Sharing the kinetic energy among the terms of the potential −0.25/r + √r

In the continuum in three dimensions, H = −∇² + V(r) (ħ = 1, mass ½), with V(r) = −0.25/r + √r. Bound the lowest level E for ℓ = 1, ℓ = 3 and ℓ = 5 by splitting H into two one-term problems. Errors, in brackets, are relative to the kinetic energy.

Bounds are rounded outwards (lower ones down, upper ones up), and the scaled levels ε are rounded down. Errors come from the printed numbers.

Give each term a share x of T = −∇². The lowest level of a sum is at least the sum of the lowest levels, which by scaling are 0.0625ε/x for −0.25/r and x^(1/5) ε for √r. Each ε is the level for coefficients of unit size. It depends on λ, where the centrifugal term is (λ² − ¼)/r². For −1/r, ε = −1/(1 + 2λ)². Validated node counts bound ε from below in the other cases. The best shares make ⟨T⟩ equal in the pieces' own ground states. Next, λ²/r² can have its own shares y, so that a piece's kinetic part is proportional to x(−d²/dr² − 1/(4r²)) + yλ²/r², and its own λ is λ√(y/x). The best y make the pieces agree on ⟨1/r²⟩ too. Moments are uncertified, as is a piece's slack, which is its energy in the true state minus its lowest level. Errors are measured from the middle of the true level's interval.

For ℓ = 1, λ = 1.5, and the true level has 2.216013 < E < 2.216014, ⟨T⟩ ≈ 0.495 and ⟨1/r²⟩ ≈ 0.145. With ε = −0.0625 and 2.30049, equal shares give −0.0078 + 2.0027, or E ≥ 1.994 (45%), and ⟨T⟩ ≈ 0.0156 and 0.801. Shares 0.0888 and 0.9112 give −0.04399 + 2.25810, or E ≥ 2.2141 (0.39%), with ⟨T⟩ ≈ 0.495 and 0.496, and ⟨1/r²⟩ ≈ 0.165 and 0.143. With both kinds of share:
term | x | y | own λ | ε | level | ⟨1/r²⟩ | share of slack
−0.25/r | 0.045 | 0.109 | 2.3345 | −0.0311158 | −0.043216 | 0.145 | 94%
√r | 0.955 | 0.891 | 1.4489 | 2.27994 | 2.259041 | 0.145 | 6%
This sums to E ≥ 2.21582 (0.039%), so y removes 90% of the error. The radial function r exp(−½(r/b)²) has ⟨H⟩ ≈ 2.5/b² − 0.188063/b + 1.20989√b. At b = 2.25 that is 0.49383 − 0.08358 + 1.81484, so E ≤ 2.2251 (1.8%). The radial function r exp(−½(r/b)^1.6) has ⟨H⟩ ≈ 1.46107/b² − 0.147616/b + 1.3787046√b. At b = 1.72 that is 0.493872 − 0.085823 + 1.808154, so E ≤ 2.21621 (0.040%).

For ℓ = 3, λ = 3.5, and the true level has 2.9066028 < E < 2.9066029, ⟨T⟩ ≈ 0.610 and ⟨1/r²⟩ ≈ 0.0407. With ε = −0.015625 and 2.95445, equal shares give −0.0020 + 2.5720, or E ≥ 2.570 (55%), and ⟨T⟩ ≈ 0.00391 and 1.03. Shares 0.04 and 0.96 give −0.024414 + 2.930427, or E ≥ 2.90601 (0.097%), with ⟨T⟩ ≈ 0.610 and 0.611, and ⟨1/r²⟩ ≈ 0.0436 and 0.0406. With both kinds of share:
term | x | y | own λ | ε | level | ⟨1/r²⟩
−0.25/r | 0.018 | 0.0444 | 5.4970 | −0.00695147 | −0.02413705 | 0.0407
√r | 0.982 | 0.9556 | 3.4526 | 2.94138 | 2.93071396 | 0.0407
This sums to E ≥ 2.906576 (0.0044%), so y removes 95% of the error. The radial function r³ exp(−½(r/b)^1.6) has ⟨H⟩ ≈ 2.2995742/b² − 0.0935756/b + 1.68281778√b. At b = 1.94 that is 0.6110039 − 0.0482348 + 2.3438939, so E ≤ 2.906663 (0.0099%).

For ℓ = 5, λ = 5.5, and the true level has 3.40798914 < E < 3.40798915, ⟨T⟩ ≈ 0.702 and ⟨1/r²⟩ ≈ 0.0203. With ε = −1/144 and 3.44244, equal shares give −0.0009 + 2.9968, or E ≥ 2.995 (59%), and ⟨T⟩ ≈ 0.00174 and 1.20. Shares 0.0249 and 0.9751 give −0.017431 + 3.425123, or E ≥ 3.40769 (0.043%), with ⟨T⟩ ≈ 0.700 and 0.703, and ⟨1/r²⟩ ≈ 0.0212 and 0.0203. With both kinds of share:
term | x | y | own λ | ε | level | ⟨1/r²⟩
−0.25/r | 0.011 | 0.0266 | 8.5528 | −0.00305054 | −0.01733261 | 0.0204
√r | 0.989 | 0.9734 | 5.4565 | 3.4329 | 3.42531417 | 0.0203
This sums to E ≥ 3.4079815 (0.0011%), so y removes 97% of the error. The radial function r⁵ exp(−½(r/b)^1.6) has ⟨H⟩ ≈ 3.0450193/b² − 0.0720726/b + 1.8990525√b. At b = 2.08 that is 0.7038229 − 0.0346503 + 2.7388525, so E ≤ 3.408026 (0.0053%).